Delsarte–Yudin and Cohn–Woo three-point bounds for 29 axes on ℝP³ with the Coulomb repulsion 1/r

N = 29 undirected axes in ℝ⁴ act as classical particles. Two at an angle θ have the distance r = sin θ. (As unit quaternions they are orientations of a rigid body, and θ is half the rotation angle.) The energy E sums 1/r over all 406 pairs, and E₀ is its minimum.

Bounds are rounded outwards (lower ones down, upper ones up). The percentages that pairs and triples leave or close come from the printed bounds, and shares of the slack are rounded so that they add up.

With t = cos²θ, a pair has f(t) = 1/(1 − t)^(1/2). The zonal polynomials of ℝP³ are P₁ = (4t − 1)/3, P₂ = (16t² − 12t + 1)/5, P₃ = (64t³ − 80t² + 24t − 1)/7, P₄ = (256t⁴ − 448t³ + 240t² − 40t + 1)/9, … By the addition theorem, each structure factor S_k = 1 + (2/29) Σ_pairs P_k(t) is a sum of squares. For h = Σ c_k P_k,
E = 420.5 c₀ − 14.5 h(1) + Σ_pairs (f − h) + 14.5 Σ_(k≥1) c_k S_k,
so E₀ ≥ 420.5 c₀ − 14.5 h(1) if h ≤ f and c₁, c₂, … ≥ 0.

Where should h touch f? The uniform moments are ⟨t^j⟩ = 1/4, 1/8, 5/64, 7/128, … If S₁ to S_m vanished, a particle's 28 partners would have Σ t^j = 29⟨t^j⟩ − 1 = 25/4, 21/8, 81/64, 75/128, … up to j = m. Rule m, the Gauss or Radau quadrature for these sums, puts w partners at each root t of a polynomial. As f's derivatives are nonnegative, its Hermite interpolant there is an h ≤ f. Each has c_k ≥ 0, and proves E₀ ≥ 14.5 Σ w f. The last column is the rule's own 1 + Σ w P_(m+1)(t), which no real configuration can make negative. All entries are calculated from the unrounded t and w.
m | polynomial | t (w) | f(t) | lower bound | S_(m+1)
1 | 112t − 25 | 0.223 (28) | 1.135 | 460.6 | −3.9
2 | t(50t − 21) | 0 (13.12), 0.420 (14.88) | 1.000, 1.313 | 473.55 | −1.5
3 | 304t² − 168t + 9 | 0.060 (17.44), 0.493 (10.56) | 1.031, 1.404 | 475.792 | 1.0
At m = 4, the rule has a root outside (0, 1). Rule 3 has S₅ = 3.4, S₆ = −1.3, S₇ = 1.4, S₈ = 1.2, S₉ = 1.5. Imposing S_k ≥ 0 up to k = 16 gives 475.901.

For an explicit h of degree 3, round the nodes to 0.05, 0.05, 0.5, 0.5 (doubled where h is tangent). Calculated unrounded and shown to 5 decimals, f's divided differences are
order 0: 1.02598, 1.02598, 1.41421, 1.41421
order 1: 0.53999, 0.86274, 1.41421
order 2: 0.71724, 1.22549
order 3: 1.12944
h = 1.02598 + 0.53999(t − 0.05) + 0.71724(t − 0.05)² + 1.12944(t − 0.05)²(t − 0.5)
= 0.99936 + 0.52756t + 0.03957t² + 1.12944t³
= 1.22443 + 0.89441 P₁ + 0.45355 P₂ + 0.12353 P₃.
Here f − h = (t − 0.05)²(t − 0.5)² f⁽⁴⁾(ξ)/24 ≥ 0, h(1) = 2.6959 and E₀ ≥ 475.78.

Could real particles follow rule 3? Call its shells A, B. The polynomials ℓ_a = Σ ℓ_ak P_k that are 1 on shell a and 0 on the others are 0.5609 − 1.7345 P₁, 0.4391 + 1.7345 P₁. Sums of their products would be uniform averages, so a pair in shell c, at t, would carry 29 Σ ℓ_ak ℓ_bk P_k(t)/n_k − ℓ_a(1)δ_bc − ℓ_b(1)δ_ac triangles with the other sides a and b, where n_k = 1, 9 counts harmonics. The table uses the unrounded t and ℓ.
ab on c | Gram determinant (best signs) | count
AA on A | 0.849 | 9.015
AB on A | 0.472 | 7.423
BB on A | 0.196 | 3.138
AA on B | 0.472 | 12.257
AB on B | 0.196 | 5.182
BB on B | 0.214 | 4.38
The counts aren't all integers.

For three distinct particles x, y, z let u = x·y, v = x·z, p = y·z − uv and q = (1 − u²)(1 − v²). The zonal polynomials of the azimuths about x become Q₀ = 1, Q₁ = p, Q₂ = (3p² − q)/2, Q₃ = (5p³ − 3pq)/2, Q₄ = (35p⁴ − 30p²q + 3q²)/8, Q₅ = (63p⁵ − 70p³q + 15pq²)/8, … Averaged over triples, for i, j of the parity of k, M_k[i, j] = 27⟨u^i v^j Q_k⟩ + ⟨u^(i+j) (1 − u²)^k⟩ is positive semidefinite, by the same addition theorem, and the Gram determinant requires q ≥ p². A semidefinite program adds this up to total degree D, and interval arithmetic verifies its bound.
D | moments | nearest shells t (w) with w > 0.06, uncertified | lower bound | seconds
12 | 33 | 0.0005 (5.1), 0.1 (12.9), 0.5 (10) | no gain | 0.7
16 | 63 | 0 (4.4), 0.08 (11.1), 0.17 (2.6), 0.5 (9.7), 0.58 (0.1) | 475.928 | 0.98
20 | 107 | 0.0001 (3), 0.04 (8.7), 0.15 (6.4), 0.37 (1), 0.51 (8.9) | 476.023 | 4.3
24 | 168 | …, 0.04 (7.7), 0.13 (6.3), 0.24 (1.7), 0.5 (6.1), 0.53 (3.2) | 476.040 | 26

The best of 1000 numerical descents has, numerically, 6 kinds of site (6 + 6 + 6 + 6 + 3 + 2), with t from 8×10⁻⁵ to 0.608. Its verified energy gives 476.040 ≤ E₀ ≤ 476.232. Random positions average 516.94, so the correlation energy (the amount that the upper bound saves) is 40.71. Pairs alone leave 0.81% of the correlation energy. Triples close 0% of that at D = 12, 8.2% at D = 16, 36.9% at D = 20 and 42.0% at D = 24, leaving 0.47%.

At D = 20 the gain over pairs (uncertified) falls to 89% without M₀, 44% without M₁, 37% without M₂, 15% without M₃, 56% without M₄ and 61% without M₅. It stays above 95% without q ≥ p². These tests don't cover the other constraints. At D = 24, S₁ to S₇ are 0, 0.0015, 0.0085, 1.3, 2.3, 0.28, 0.31 in the relaxed optimum (where 0 means under 10⁻⁴) and 0.00012, 0.0039, 0.0087, 1.5, 1.9, 0.43, 0.71 in the trial. On the trial, the certificate's slack comes from M₆ (28%), M₅ (16%), M₃ (15%), M₄ (14%), penalized triangles (14%), M₂ (8%) and smaller terms (5%). No pair's slack can exceed the gap, so interval bounds on it show that a ground state has every r ≥ 0.23.